Exactly solvable pieces for the spin-2 Heisenberg model on a bond-depleted pyrochlore lattice, J = (1/3, 1, 1/2)

Spins 2 sit on an infinite pyrochlore lattice with 1/4 of its bonds removed. Its 3D cell has four sites (A, B1 to B3), and B1(0,0,1) is B1 shifted by (0,0,1) cells. Each cell's nine bonds form three symmetry classes:
class 1, J₁ = 1/3: A–B1(0,0,1), A–B2(0,1,1), A–B3(1,0,1) (making three-arm stars)
class 2, J₂ = 1: A–B1, A–B2, A–B3 (making three-arm stars)
class 3, J₃ = 1/2: B1–B2, B1–B3, B2–B3 (making triangles)
H = Σ J Sᵢ·Sⱼ counts each bond once, with ħ = 1. Bound the ground-state energy per site, e.

Decimal bounds are rounded outwards (lower ones down, upper ones up). Gaps and percentages come from the printed numbers.

Let cₖ be the mean of ⟨S·S⟩ over class k. The classes have 3/4, 3/4 and 3/4 bonds per site, so e = (1/4)c₁ + (3/4)c₂ + (3/8)c₃. An operator inequality on a small piece, averaged over its symmetry copies, constrains c₁, c₂ and c₃ in any state. Minimizing e under such constraints gives a lower bound. A piece's sites are numbered as listed, and a sum of spins shares its letter with its quantum number.

Single bonds allow −6 ≤ c₁, c₂, c₃ ≤ 4, so e ≥ −33/4, with the optimum c = (−6, −6, −6).

Stars.
(a) On the three-arm star {B1, A, B2, B3}, K = S₂+S₃+S₄ and T = S₁+K give S₁·K = (1/2)T(T+1) − (1/2)K(K+1) − 3, with minimum −14 at (K, T) = (6, 4) (next −12 at (5, 3), then −10 at (4, 2)). Its bonds 1–2 (class 2) and 1–3, 1–4 (class 3) give c₂ + 2c₃ ≥ −14, which the last optimum's −18 violates.
(b) On the four-arm star {A, B1, B2, B3, B1(0,0,1)}, K = S₂+S₃+S₄+S₅ and T = S₁+K give S₁·K = (1/2)T(T+1) − (1/2)K(K+1) − 3, with minimum −18 at (K, T) = (8, 6) (next −16 at (7, 5), then −14 at (6, 4)). Its bonds 1–5 (class 1) and 1–2, 1–3, 1–4 (class 2) give c₁ + 3c₂ ≥ −18, which the last optimum's −24 violates.
(c) The four-arm star {B1, A, B2, B3, A(0,0,−1)} has the levels of (b). Its bonds 1–5 (class 1), 1–2 (class 2) and 1–3, 1–4 (class 3) give c₁ + c₂ + 2c₃ ≥ −18, which the last optimum's −24 violates.
By (a), (b) and (c), e = (1/8)(c₂ + 2c₃) + (3/16)(c₁ + 3c₂) + (1/16)(c₁ + c₂ + 2c₃) ≥ −7/4 − 27/8 − 9/8 = −25/4, now at c = (−4, −14/3, −14/3).

Simplices.
(d) On the tetrahedron {A, B1, B2, B3}, T = S₁+S₂+S₃+S₄ gives S₁·S₂ + S₁·S₃ + S₁·S₄ + S₂·S₃ + S₂·S₄ + S₃·S₄ = (1/2)T(T+1) − 12, with minimum −12 at T = 0 (next −11 at 1, then −9 at 2). Its bonds 1–2, 1–3, 1–4 (class 2) and 2–3, 2–4, 3–4 (class 3) give 3c₂ + 3c₃ ≥ −12, which the last optimum's −28 violates.
The new optimum also rests on a piece of an earlier kind.
(e) On the six-arm star {A, B1, B2, B3, B1(0,0,1), B2(0,1,1), B3(1,0,1)}, K = S₂+…+S₇ and T = S₁+K give S₁·K = (1/2)T(T+1) − (1/2)K(K+1) − 3, with minimum −26 at (K, T) = (12, 10) (next −24 at (11, 9), then −22 at (10, 8)). Its bonds 1–5, 1–6, 1–7 (class 1) and 1–2, 1–3, 1–4 (class 2) give 3c₁ + 3c₂ ≥ −26, which the last optimum's −26 just meets.
By (b), (e) and (d), e = (1/16)(c₁ + 3c₂) + (1/16)(3c₁ + 3c₂) + (1/8)(3c₂ + 3c₃) ≥ −9/8 − 13/8 − 3/2 = −17/4, now at c = (−4, −14/3, 2/3).

Complete multipartite pieces gain nothing, as c = (−4, −14/3, 2/3) still satisfies the one inequality kept for these pieces: 2c₂ + 2c₃ ≥ −20, from equal weights on the square {A, B1, B2, B3} (opposite corners first).

Pieces with weighted inner bonds.
(f) On the 5-site piece {A, B1(0,0,1), B1, B2, B3}, K = S₃+S₄+S₅, L = S₂+K and T = S₁+L give 2S₁·L + S₃·S₄ + S₃·S₅ + S₄·S₅ = T(T+1) − L(L+1) + (1/2)K(K+1) − 15, with minimum −27 at (K, L, T) = (3, 5, 3) and (4, 6, 4) (next −26 at (2, 4, 2) and (5, 7, 5)). Its bonds 1–2 (class 1), 1–3, 1–4, 1–5 (class 2) and 3–4, 3–5, 4–5 (class 3), counted with their weights, give 2c₁ + 6c₂ + 3c₃ ≥ −27, which the last optimum's −34 violates.
By (f), e = (1/8)(2c₁ + 6c₂ + 3c₃) ≥ −27/8, now at c = (−4, −10/3, 1/3).

Trial states give upper bounds.
Point the spins in a plane, with A at 0°, B1 at 180°, B2 at 120°, B3 at 240°, and turn them by 300°, 60° and 0° per cell along the three axes. Then c₁ = 4cos 180°, c₂ = (8/3)cos 120° + (4/3)cos 180° and c₃ = (8/3)cos 60° + (4/3)cos 120°, so e ≤ −11/4 = −2.75.
Put B1, B2 and B3 down and A up in every cell. Then 3 of 3, 3 of 3 and 0 of 3 bonds are antiparallel, so c = (−4, −4, 4) and e ≤ −5/2 = −2.5.
On each antiparallel bond of class 2, with i up and j down, now apply exp(−2iθ SˣᵢSʸⱼ), and write s = sin θ, u = cos θ. These gates commute, and a partner of spin S shortens a site's mean spin by u^(2S). Summing 2S over a site's partners gives m = 12 (A) and 4 (B1, B2, B3). With g = uᵐ⁻¹, a gated bond's ⟨S·S⟩ is multiplied by gᵢgⱼ + s(gᵢ + gⱼ), and any other's by u^(2S) for each partner that its ends don't share:
  c₁ = −4u¹⁶
  c₂ = −4u¹⁴ − 4su³ − 4su¹¹
  c₃ = 4
At s = 0.1, c ≈ (−3.6910, −4.5008, 4) and e ≤ −2.7983.
Or isolate the tetrahedron {A, B1, B2, B3}, repeated in every cell. Rotation-averaged ground states make all other bonds vanish. On {A, B1, B2, B3}, K = S₂+S₃+S₄ and T = S₁+K give S₁·K + (1/2)(S₂·S₃ + S₂·S₄ + S₃·S₄) = (1/2)T(T+1) − (1/4)K(K+1) − 15/2, with minimum −19/2 at (K, T) = (3, 1) and (4, 2). So e ≤ (−19/2)/4 = −19/8 = −2.375.

Each row keeps the pieces above it, except in the last column. Gaps run from the exact fractions above to the −2.7983 of the gated state, relative to its magnitude.
pieces added | inequalities kept for these pieces (the strongest for each left side) | e ≥ | gap | e ≥ from these and single bonds
single bonds | 6 | −8.2500 | 195% | −8.2500
stars | 14 | −6.2500 | 123% | −6.2500
simplices | 3 | −4.2500 | 52% | −4.8750
complete multipartite pieces | 1 | −4.2500 | 52% | −7.5000
pieces with weighted inner bonds | 150 | −3.3750 | 21% | −3.3750
The last column also rests on:
  2c₂ + c₃ ≥ −9, from equal weights on the triangle {A, B1, B2}
  for simplices, e = (1/4)c₁ + (3/8)(2c₂ + c₃) ≥ −3/2 − 27/8 = −39/8
  for complete multipartite pieces, e = (1/4)c₁ + (3/8)c₂ + (3/16)(2c₂ + 2c₃) ≥ −3/2 − 9/4 − 15/4 = −15/2
Of the inequalities kept in all rows together, 160 aren't printed above, as no bound in the table needs them.

So −3.3750 ≤ e ≤ −2.7983. With e ≤ −2.7983, single bonds and the lettered inequalities force c₁ ≤ 3.807; c₂ ≤ 0.538; c₃ ≥ −4.538.

Varying J₃ alone also uses:
  3c₂ + 9c₃ ≥ −27, from weights 3 (2–3, 2–4, 3–4) and 1 (1–2, 1–3, 1–4) on the tetrahedron {A, B1, B2, B3}
  6c₂ + 9c₃ ≥ −30, from weights 3 (2–3, 2–4, 3–4) and 2 (1–2, 1–3, 1–4) on the tetrahedron {A, B1, B2, B3}
  3c₁ + 9c₂ + 3c₃ ≥ −42, from weights 3 (1–2, 1–3, 1–4, 1–5) and 1 (3–4, 3–5, 4–5) on the 5-site piece {A, B1(0,0,1), B1, B2, B3}
  3c₁ + 9c₂ + 6c₃ ≥ −42, from weights 3 (1–2, 1–3, 1–4, 1–5) and 2 (3–4, 3–5, 4–5) on the 5-site piece {A, B1(0,0,1), B1, B2, B3}
  5c₁ + 15c₂ + 6c₃ ≥ −68, from weights 5 (1–2, 1–3, 1–4, 1–5) and 2 (3–4, 3–5, 4–5) on the 5-site piece {A, B1(0,0,1), B1, B2, B3}
  3c₁ + 3c₂ + 3c₃ ≥ −24, from weights 1 (1–2, 1–3, 1–4, 1–5, 1–6, 1–7, 5–6, 5–7, 6–7) on the 7-site piece {A, B1(0,0,1), B2(0,1,1), B3(1,0,1), B1, B2, B3}
The bound is then a broken line:
J₃ | optimal c | e ≥
0 to 1/3 | (−4, −14/3, 4) | −9/2 + 3J₃
1/3 to 2/5 | (−4, −4, 2) | −4 + (3/2)J₃
2/5 to 1/2 | (−4, −10/3, 1/3) | −7/2 + (1/4)J₃
1/2 to 2/3 | (−4, −8/3, −1) | −3 − (3/4)J₃
2/3 to 4/3 | (−4, −2, −2) | −5/2 − (3/2)J₃
4/3 to 2 | (−13/3, −1, −8/3) | −11/6 − 2J₃